Ground-state bootstrap of a triangle of double wells

On the whole of ℝ³, with ħ = 1, H = ½(p_x² + p_y² + p_z²) + V and
  V = −2(x² + y² + z²) + (x⁴ + y⁴ + z⁴) − 0.5(xz + yz) + 0.25x²y² + 0.1x.
Bound the ground energy E₀ on both sides.

Bounds, including derived ones, are rounded outwards (lower ones down, upper ones up). Widths, growth factors and percentages come from the printed numbers.

Expanded, V = x⁴ + 0.25x²y² + y⁴ + z⁴ − 2x² − 0.5xz − 2y² − 0.5yz − 2z² + 0.1x. The partial derivatives of V are
  V_x = 4x³ + 0.5xy² − 4x − 0.5z + 0.1
  V_y = 0.5x²y + 4y³ − 4y − 0.5z
  V_z = 4z³ − 0.5x − 0.5y − 4z
Stationarity, ⟨[H, O]⟩ = 0, gives
  O = xp_x: ⟨p_x²⟩ = 4⟨x⁴⟩ + 0.5⟨x²y²⟩ − 4⟨x²⟩ − 0.5⟨xz⟩ + 0.1⟨x⟩
  O = yp_y: ⟨p_y²⟩ = 0.5⟨x²y²⟩ + 4⟨y⁴⟩ − 4⟨y²⟩ − 0.5⟨yz⟩
  O = zp_z: ⟨p_z²⟩ = 4⟨z⁴⟩ − 0.5⟨xz⟩ − 0.5⟨yz⟩ − 4⟨z²⟩
  O = p_x: 4⟨x³⟩ + 0.5⟨xy²⟩ − 4⟨x⟩ − 0.5⟨z⟩ + 0.1 = 0
  O = p_y: 0.5⟨x²y⟩ + 4⟨y³⟩ − 4⟨y⟩ − 0.5⟨z⟩ = 0
So E₀ = ⟨ε⟩, with ε = 3x⁴ + 0.75x²y² + 3y⁴ + 3z⁴ − 4x² − xz − 4y² − yz − 4z² + 0.15x.

Every state has ⟨O†O⟩ ≥ 0, and the ground state also has ⟨O†[H, O]⟩ ≥ 0, as O cannot lower its energy. For O = ∂_x + W, with a polynomial W, these are ⟨P⟩ ≥ 0 and ⟨N⟩ ≥ 0, where
  P = xV_x + W² − W_x, N = ½V_xx − 2WV_x + 0.5|∇W|², and likewise in the other variables.

From below:
  O = ∂_x + 0.1 + 0.7x − 0.1y − 0.3z − 0.1x²: P₁ = 4.01x⁴ + 0.5x²y² − 0.14x³ + 0.02x²y + 0.06x²z − 3.53x² − 0.14xy − 0.92xz + 0.01y² + 0.06yz + 0.09z² + 0.44x − 0.02y − 0.06z − 0.69
  O = ∂_y − 0.1x + 0.7y − 0.3z: P₂ = 0.5x²y² + 4y⁴ + 0.01x² − 0.14xy + 0.06xz − 3.51y² − 0.92yz + 0.09z² − 0.7
  O = ∂_z + 0.1 − 0.3x − 0.3y + 0.8z − 0.1x²: P₃ = 0.01x⁴ + 4z⁴ + 0.06x³ + 0.06x²y − 0.16x²z + 0.07x² + 0.18xy − 0.98xz + 0.09y² − 0.98yz − 3.36z² − 0.06x − 0.06y + 0.16z − 0.79
  ε − 0.5P₁ − 0.5P₂ − 0.5P₃ = 0.99x⁴ + 0.25x²y² + y⁴ + z⁴ + 0.04x³ − 0.04x²y + 0.05x²z − 2.275x² + 0.05xy − 0.08xz − 2.295y² − 0.08yz − 2.41z² − 0.04x + 0.04y − 0.05z + 1.09
This equals −2.9 + vᵀGv, where the positive pivots of G's Gaussian elimination show that it is a sum of squares:
  v = (z², y², x², z, y, x, 1), G = [1, 0, 0, 0, 0, 0, −1.24; 0, 1, 0.125, 0, 0, 0, −1.17; 0, 0.125, 0.99, 0.025, −0.02, 0.02, −1.16; 0, 0, 0.025, 0.07, −0.04, −0.04, −0.025; 0, 0, −0.02, −0.04, 0.045, 0.025, 0.02; 0, 0, 0.02, −0.04, 0.025, 0.045, −0.02; −1.24, −1.17, −1.16, −0.025, 0.02, −0.02, 3.99], pivots ≈ 1.0, 1.0, 0.97, 0.069, 0.022, 0.021, 0.029
Hence E₀ ≥ −2.9.

From above:
  O = ∂_x + 2.6x: N₄ = −20.8x⁴ − 2.6x²y² + 26.8x² + 2.6xz + 0.25y² − 0.52x + 1.38
  O = ∂_y + 2.6y: N₅ = −2.6x²y² − 20.8y⁴ + 0.25x² + 26.8y² + 2.6yz + 1.38
  O = ∂_z + 2.6z: N₆ = −20.8z⁴ + 2.6xz + 2.6yz + 26.8z² + 1.38
  −ε − 0.15N₄ − 0.15N₅ − 0.15N₆ + 0.01V_x − 0.02V_z = 0.12x⁴ + 0.03x²y² + 0.12y⁴ + 0.12z⁴ + 0.04x³ + 0.005xy² − 0.08z³ − 0.0575x² + 0.22xz − 0.0575y² + 0.22yz − 0.02z² − 0.102x + 0.01y + 0.075z − 0.62
This equals −0.94 + vᵀGv:
  v = (z², y², x², z, y, x, 1), G = [0.12, 0, 0, −0.04, 0, 0, −0.12; 0, 0.12, 0.015, 0, 0, 0.0025, −0.087; 0, 0.015, 0.12, 0, 0, 0.02, −0.11; −0.04, 0, 0, 0.22, 0.11, 0.11, 0.0375; 0, 0, 0, 0.11, 0.1165, 0, 0.005; 0, 0.0025, 0.02, 0.11, 0, 0.1625, −0.051; −0.12, −0.087, −0.11, 0.0375, 0.005, −0.051, 0.32], pivots ≈ 0.12, 0.12, 0.12, 0.21, 0.058, 0.041, 0.038
Hence E₀ ≤ 0.94.

Give weight 1 to x, y and z and weight 2 to each momentum. Both conditions, for all O up to a total weight, and stationarity, for products of two such O, form a semidefinite program in the moments. Its least and greatest ⟨H⟩ bound E₀, and its duals are checked exactly. The width between the bounds is relative to the zero-point energy, E₀ − min V ≈ 3.49.

constraints | free moments | lower | upper | width | seconds
⟨V⟩ with position moments only | 34 | −3.9077 | none | — | 0.03
weight 2, without ⟨O†[H, O]⟩ ≥ 0 | 28 | −2.77 | none | — | 0.05
weight 2 (13 operators) | 46 | −2.77 | 0.67 | 0.99 | 0.1
weight 3 (32 operators) | 134 | −0.55 | 0.28 | 0.24 | 2
weight 4 (71 operators) | 263 | −0.4247 | −0.20 | 0.064 | 30

Trial states give E₀ ≤ −0.332 (Hartree product) and E₀ ≤ −0.4222 (24 oscillator states a variable).

With constraints left out at weight 3, each bound's distance from the opposite end of the best interval, [−0.4247, −0.4222], grows by the factor in brackets:

restriction | lower | upper
⟨O†[H, O]⟩ ≥ 0 only to weight 2, stationarity kept | −2.77 (×18) | 0.67 (×1.6)
⟨O†O⟩ only to weight 2 | −2.77 (×18) | 0.66 (×1.5)
no O of weight 3 acts on x | −1.34 (×7.2) | 0.38 (×1.1)
no O of weight 3 acts on y | −1.35 (×7.3) | 0.37 (×1.1)
no O of weight 3 acts on z | −1.37 (×7.4) | 0.35 (×1.1)

The same constraints bound other means. The further columns are uncertified.

mean of | certified at weight 3 | a loose optimum at weight 2, without ⟨O†[H, O]⟩ ≥ 0 | Hartree product state
x | [−0.7, 0.6] | −0.011 | −0.32
y | [−0.7, 0.7] | 0.00050 | −0.21
z | [−0.8, 0.8] | −0.00051 | −0.35
x² | [0.42, 0.82] | 1.04 | 0.59
y² | [0.42, 0.81] | 1.04 | 0.56
z² | [0.44, 0.94] | 1.21 | 0.63
xy | [−0.33, 0.47] | 0.42 | 0.067
yz | [−0.22, 0.59] | 0.65 | 0.074
xz | [−0.23, 0.60] | 0.65 | 0.11

The covariance of x and y is in [−0.9, 1.0], which leaves its sign open. A Gaussian with variances 0.42, 0.43 and 0.44, centred at (−0.09, −0.02, −0.04), gives E₀ ≤ −0.002, above the best upper bound by 12% of the zero-point energy. The harmonic approximation min V + ½Σω, with min V ≈ −3.908 and ω ≈ 2.78, 3.07, 3.33, gives 0.682, which is provably too high.